Is there a bond in the 5fδ state of FH⁹⁺?

An electron in ℝ³ has H = −½Δ − 9/r_A − 1/r_B in atomic units, with A and B fixed R apart. In ξ = (r_A+r_B)/R and η = (r_B−r_A)/R, the level that becomes 5f in the united atom, 5fδ, has axial angular momentum m = 2, one node in ξ and one node in η. With its energy E(R), does W = E + 9/R have a well, or dip under its limit at infinite R?

Bounds are rounded outwards (lower ones down, upper ones up), with distances after "good to" rounded up. The percentage and the limit on t come from the printed numbers, and are rounded down.

4dδ and 5fδ never cross, so at large R they end at −81/32 (n = 4 on A) and −81/50 (n = 5 on A), 5fδ with parabolic numbers n₁ = 1, n₂ = 1. There W ≈ −81/50 + 8/R + 100/(27R³) (uncertified), which repels at long range through the charges 1 and 8 of the fragments.

With E = −2p²/R², 2r_Ar_B(H−E) is the sum of X = −∂(ξ²−1)∂ + 4/(ξ²−1) + p²(ξ²−1) − 10Rξ on ξ > 1 and Y = −∂(1−η²)∂ + 4/(1−η²) + p²(1−η²) − 8Rη on |η| < 1. X's second eigenvalue α and Y's second β grow with p and cancel at the level, so 5fδ lies above a trial energy exactly when α + β > 0 there. On Laguerre and Legendre series, X and Y are diagonal plus a sum of squares. Dropping the squares beyond a cut gives exact floors under α and β, and zeroing the coefficients beyond it gives ceilings. At R = 45.1, cuts at N Laguerre and L Legendre terms give:
N | L | W ≥ | W ≤ | above −81/50?
3 | 15 | −2.425 | −1.208 | undecided
3 | 17 | −1.758 | −1.314 | undecided
3 | 19 | −1.718 | −1.383 | undecided
3 | 21 | −1.569 | −1.421 | yes
3 | 24 | −1.456 | −1.439 | yes
3 | 27 | −1.444 | −1.442 | yes

By the virial theorem the product RE falls as R grows, with slope −⟨−½Δ⟩. So a floor under E at R keeps W ≥ −81/50 inwards as far as (RE + 9)/(−81/50). From R = 50:
E(50) ≥ −1.64, so RW ≥ 50×(−1.64) + 9 = −73, good to 45.1.
E(45.1) ≥ −1.65, so RW ≥ 45.1×(−1.65) + 9 = −65.415, good to 40.4.
E(40.4) ≥ −1.65, so RW ≥ 40.4×(−1.65) + 9 = −57.66, good to 35.6.
E(35.6) ≥ −1.65, so RW ≥ 35.6×(−1.65) + 9 = −49.74, good to 30.8.
E(30.8) ≥ −1.66, so RW ≥ 30.8×(−1.66) + 9 = −42.128, good to 26.1.
E(26.1) ≥ −1.66, so RW ≥ 26.1×(−1.66) + 9 = −34.326, good to 21.2.
E(21.2) ≥ −1.67, so RW ≥ 21.2×(−1.67) + 9 = −26.404, good to 16.3.
E(16.3) ≥ −1.69, so RW ≥ 16.3×(−1.69) + 9 = −18.547, good to 11.5.
E(11.5) ≥ −1.71, so RW ≥ 11.5×(−1.71) + 9 = −10.665, good to 6.6.
E(6.6) ≥ −1.77, so RW ≥ 6.6×(−1.77) + 9 = −2.682, good to 1.7.
E(1.7) ≥ −1.96, so RW ≥ 1.7×(−1.96) + 9 = 5.668, which isn't negative.
These 11 steps (0.1 s) prove W ≥ −81/50 for all R ≤ 50. They exclude neither a well above −81/50 nor one beyond 50. The 8/R alone would allow steps of 8/(81/50) ≈ 4.94; the first is 4.9, and the shortest but the last 4.7.

At R = 45.1, E ≤ −1.6421 lies at least 0.0221 under −81/50, which is at least 11% of the repulsion 9/45.1. Multiplying both charges by t and dividing R by t multiplies E by t² and the repulsion by t³, so 5fδ would dip under its limit for t < 0.11.